An electron around a charged core in a spherical shell with Robin walls: local-energy bounds

In effective atomic units, H = −½∇² − 1/r acts in the 3D continuum region 0.5 < r < 1.5, with ∂ψ/∂r = 0 at r = 0.5 and ∂ψ/∂r = −ψ at r = 1.5. Bound E, the lowest level with ℓ = 0, from both sides. Levels are counted within that sector.

Bounds, including intermediate ones, are rounded outwards (lower ones down, upper ones up). Gaps and shortfalls come from the printed numbers.

Since −1/r ≥ −2, and the lowest level without it is at least 0.7996, E ≥ −1.201.

Put r = 0.5 + x and write the radial function as f(x)/r. On 0 < x < 1,
  Hf = [−(1 + 2x)f″ − 4f]/(2 + 4x).
The boundary conditions are f′(0) = 2f(0) and f′(1) = −(1/3)f(1). If f > 0 inside, E lies between the extremes of the local energy e = Hf/f (Barta).

For f = a₀ + a₁x + a₂x² that means 2a₀ − a₁ = 0 and a₀ + 4a₁ + 7a₂ = 0, so f = 7 + 14x − 9x². Then e = (−5 − 10x + 18x²)/(7 + 28x + 19x² − 18x³), which is least at x = 0 and greatest at x = 1, so −5/7 ≤ E ≤ 1/12.

Degree 3 allows:
  f = 27 + 54x − 49x² + 10x³,
  f′ = 54 − 98x + 30x²,
  f″ = −98 + 60x,
  e = (−5 − 40x + 38x² − 20x³)/(27 + 108x + 59x² − 88x³ + 20x⁴).
Expand both polynomials in x^j(1 − x)^(4 − j):
j | numerator | denominator | ratio
0 | −5 | 27 | −0.1852
1 | −60 | 216 | −0.2778
2 | −112 | 545 | −0.2055
3 | −84 | 462 | −0.1818
4 | −27 | 126 | −0.2143
The denominators are positive, so f has no other zero and e is a weighted mean of the ratios. Rows 1 and 3 prove −0.2778 ≤ E ≤ −0.1818. Subdivision sharpens that to −0.2317 ≤ E ≤ −0.1851, with e least near x = 0.18.

Degree 8 does better:
  f = 91 + 182x − 163x² + 14x³ + 42x⁴ − 44x⁵ + 28x⁶ − 11x⁷ + 2x⁸,
  f′ = 182 − 326x + 42x² + 168x³ − 220x⁴ + 168x⁵ − 77x⁶ + 16x⁷,
  f″ = −326 + 84x + 504x² − 880x³ + 840x⁴ − 462x⁵ + 112x⁶,
  e = (−19 − 80x − 10x² − 92x³ + 376x⁴ − 521x⁵ + 350x⁶ − 90x⁷ − 4x⁸)/(91 + 364x + 201x² − 312x³ + 70x⁴ + 40x⁵ − 60x⁶ + 45x⁷ − 20x⁸ + 4x⁹).
Expand both polynomials in x^j(1 − x)^(9 − j):
j | numerator | denominator | ratio
0 | −19 | 91 | −0.20879
1 | −251 | 1183 | −0.21217
2 | −1334 | 6389 | −0.20880
3 | −3998 | 18931 | −0.21119
4 | −7260 | 34269 | −0.21185
5 | −8365 | 39691 | −0.21075
6 | −6240 | 29623 | −0.21065
7 | −2920 | 13814 | −0.21138
8 | −771 | 3666 | −0.21031
9 | −90 | 423 | −0.21277
Rows 9 and 0 prove −0.21277 ≤ E ≤ −0.20879.

The next level in the sector is Δ ≈ 5.97 higher. Polynomials fitted to flatten e about a numerical solution's energy, checked exactly, give:
degree | lower | upper | gap/Δ | seconds
4 | −0.231 | −0.189 | 0.0070 | 0.006
6 | −0.2125 | −0.2094 | 5.2e-4 | 0.01
8 | −0.21111 | −0.21090 | 3.5e-5 | 0.01
10 | −0.211015 | −0.211001 | 2.3e-6 | 0.02
13 | −0.21100849 | −0.21100823 | 4.4e-8 | 0.03

At E ≈ −0.2110 the eigenfunction's series begins 1 + 2x − 1.79x² + 0.141x³ + 0.533x⁴ − 0.741x⁵, and f/91 begins 1 + 2x − 1.79x² + 0.154x³ + 0.462x⁴ − 0.484x⁵. The printed f of degree 8 has ⟨r⟩ ≈ 1.053, against 1.053 for the eigenfunction (both uncertified). Its bounds are 6.7e-4 Δ apart, while its mean energy is only 4.3e-9 Δ above E (from unrounded values). The comparison bound falls short of the best upper bound by 0.17 Δ (potential's minimum).

The sector's lowest level of H + g/r is concave in g, with slope ⟨1/r⟩. Local-energy bounds put it above −0.10865 at g = 0.1, above −0.31367 at g = −0.1 and below −0.21100 at g = 0. The two chords give 1.0235 ≤ ⟨1/r⟩ ≤ 1.0267.